The equation of state of the pair-hopping model on the kagome strip

Spin-½ electrons move on an infinite one-dimensional lattice with sites A, B, C, D and E in each cell. Each cell's bonds, with the far end's cell offset in brackets, are of three types:
  α (spokes): A–B, A–C, A–D, A–E, with t = 1, W = −2
  β (edges): B–D, C–E, with t = 1.5, W = −4.5
  γ (edges): D–B(1), E–C(1), with t = 1.5, W = −4.5
Coordination numbers are 4 for A, and 3 for B, C, D and E.

  H = Σ_bonds [−t T_ij − W P_ij],

with T_ij = Σ_σ (c†_iσ c_jσ + h.c.), n_i = n_i↑ + n_i↓ and P_ij = c†_i↑ c†_i↓ c_j↓ c_j↑ + h.c. Let e(n) be the ground-state energy per site at n electrons per site. What do bounds on it prove about the chemical potential, the charge gap at n = 2/5 and phase separation?

Bounds are rounded outwards (lower ones down, upper ones up), and the lines' intercepts down. Percentages come from the printed numbers.

Lower bounds come from Anderson's argument. In a symmetry-averaged state equivalent terms have equal means, so one cell of H − μ Σ n_i has the same mean as any cluster operator h with the same total coefficient for each type of term. That mean is at least the lowest level of h over all particle numbers. The equivalent sites are B ~ C ~ D ~ E. The coefficients are optimized on the sites A0 B0 D0 B1, and then on A0 B0 C0 D0 E0 A1 B1 C1, there with T_ij and S_i·S_j allowed on further pairs (S_i the spin at i), in 8 s a point. Sites are named by position, so B1 is site B of cell 1. Upper bounds are from matrix-product states of bond dimension up to 56. The gap between the two is given relative to the energy that the upper bound gains over uncorrelated sites, filled at random. These have energy 0.

At n = 2/5, with sites numbered from 1 as listed, the coefficients on four sites, at μ = −4.64, round to
  h = −1.75 T_12 − 2.25 T_13 − 3 T_23 − 3 T_34 + 3.93 P_12 + 4.07 P_13 + 9 P_23 + 9 P_34 + 4.64 n_1 + 4.76 n_2 + 9.37 n_3 + 4.43 n_4.
With 0, 1, 2, … electrons the lowest levels are about 0.000, 0.72, −0.004, 3.66, 7.09, 12.53, 17.57, 34.30, 46.40. The proved minimum gives e ≥ [−0.0038 − 4.64 × 2]/5 ≥ −1.857.

The table's other lower bounds, including all those on 8 sites, come from separate certificates that are not shown. Unless stated otherwise, what follows uses the better lower bound in each row. Each certificate holds at every density, as a line of slope μ below e(n).
n | lower bound, 4 sites | lower bound, 8 sites | upper bound | gap | the better bound's line
1/5 | −0.929 | −0.921 | −0.899 | 2.4% | −0.001 − 4.601n
2/5 | −1.857 | −1.840 | −1.676 | 9.8% | −0.002 − 4.596n
4/5 | −2.790 | −2.760 | −2.495 | 11% | −2.283 − 0.597n
1 | −2.868 | −2.815 | −2.529 | 11% | −2.747 − 0.068n
6/5 | −2.835 | −2.783 | −2.516 | 11% | −3.385 + 0.501n
8/5 | −1.895 | −1.856 | −1.691 | 9.8% | −9.268 + 4.632n
9/5 | −0.948 | −0.929 | −0.906 | 2.5% | −9.285 + 4.642n
Exactly, e(0) = 0 and e(2) = 0.

Since e is convex, its slopes on either side of n lie between those of any chords to a lower and a higher density. The best chords give:
  n = 1/5: μ ≥ (−0.921 − 0)/0.2 ≥ −4.61 and μ ≤ (−1.676 + 0.921)/0.2 ≤ −3.77
  n = 2/5: μ ≥ (−1.840 − 0)/0.4 ≥ −4.60 and μ ≤ (−2.495 + 1.840)/0.4 ≤ −1.63
  n = 4/5: μ ≥ (−2.760 + 1.676)/0.4 ≥ −2.71 and μ ≤ (−2.516 + 2.760)/0.4 ≤ 0.61
  n = 1: μ ≥ (−2.815 + 2.495)/0.2 ≥ −1.60 and μ ≤ (−2.516 + 2.815)/0.2 ≤ 1.50
  n = 6/5: μ ≥ (−2.783 + 2.495)/0.4 ≥ −0.72 and μ ≤ (−1.691 + 2.783)/0.4 ≤ 2.73
  n = 8/5: μ ≥ (−1.856 + 2.516)/0.4 ≥ 1.65 and μ ≤ (0 + 1.856)/0.4 ≤ 4.64
  n = 9/5: μ ≥ (−0.929 + 1.691)/0.2 ≥ 3.81 and μ ≤ (0 + 0.929)/0.2 ≤ 4.65
The charge gap at n = 2/5, the jump of the slope, is at most −1.63 + 4.60 = 2.97. Chords cannot show that it is positive.

If two densities coexist, e is linear between them. That rules out these pairs, and any that enclose them:
  1/5 and 4/5: mixed with weights 2/3 and 1/3, they have energy at least −1.534, but e(2/5) ≤ −1.676;
  2/5 and 1: mixed with weights 1/3 and 2/3, they have energy at least −2.490, but e(4/5) ≤ −2.495;
  1 and 8/5: mixed with weights 2/3 and 1/3, they have energy at least −2.496, but e(6/5) ≤ −2.516;
  6/5 and 9/5: mixed with weights 1/3 and 2/3, they have energy at least −1.547, but e(8/5) ≤ −1.691.

At a given μ the density minimizes e − μn. A line a + sn and a trial value Φ of e − μn then require a + (s − μ)n ≤ Φ.
  At μ = −3 the state with n = 2/5 reaches −0.476, so n ≥ (−0.476 + 0.002)/(−4.596 + 3) ≥ 0.29 and n ≤ (−0.476 + 2.283)/(−0.597 + 3) ≤ 0.76.
  At μ = −1 the state with n = 4/5 reaches −1.695, so n ≥ (−1.695 + 0.002)/(−4.596 + 1) ≥ 0.47 and n ≤ (−1.695 + 3.385)/(0.501 + 1) ≤ 1.13.
  At μ = 1 the state with n = 6/5 reaches −3.716, so n ≥ (−3.716 + 2.747)/(−0.068 − 1) ≥ 0.90 and n ≤ (−3.716 + 9.268)/(4.632 − 1) ≤ 1.53.
  At μ = 3 the state with n = 8/5 reaches −6.491, so n ≥ (−6.491 + 3.385)/(0.501 − 3) ≥ 1.24 and n ≤ (−6.491 + 9.285)/(4.642 − 3) ≤ 1.71.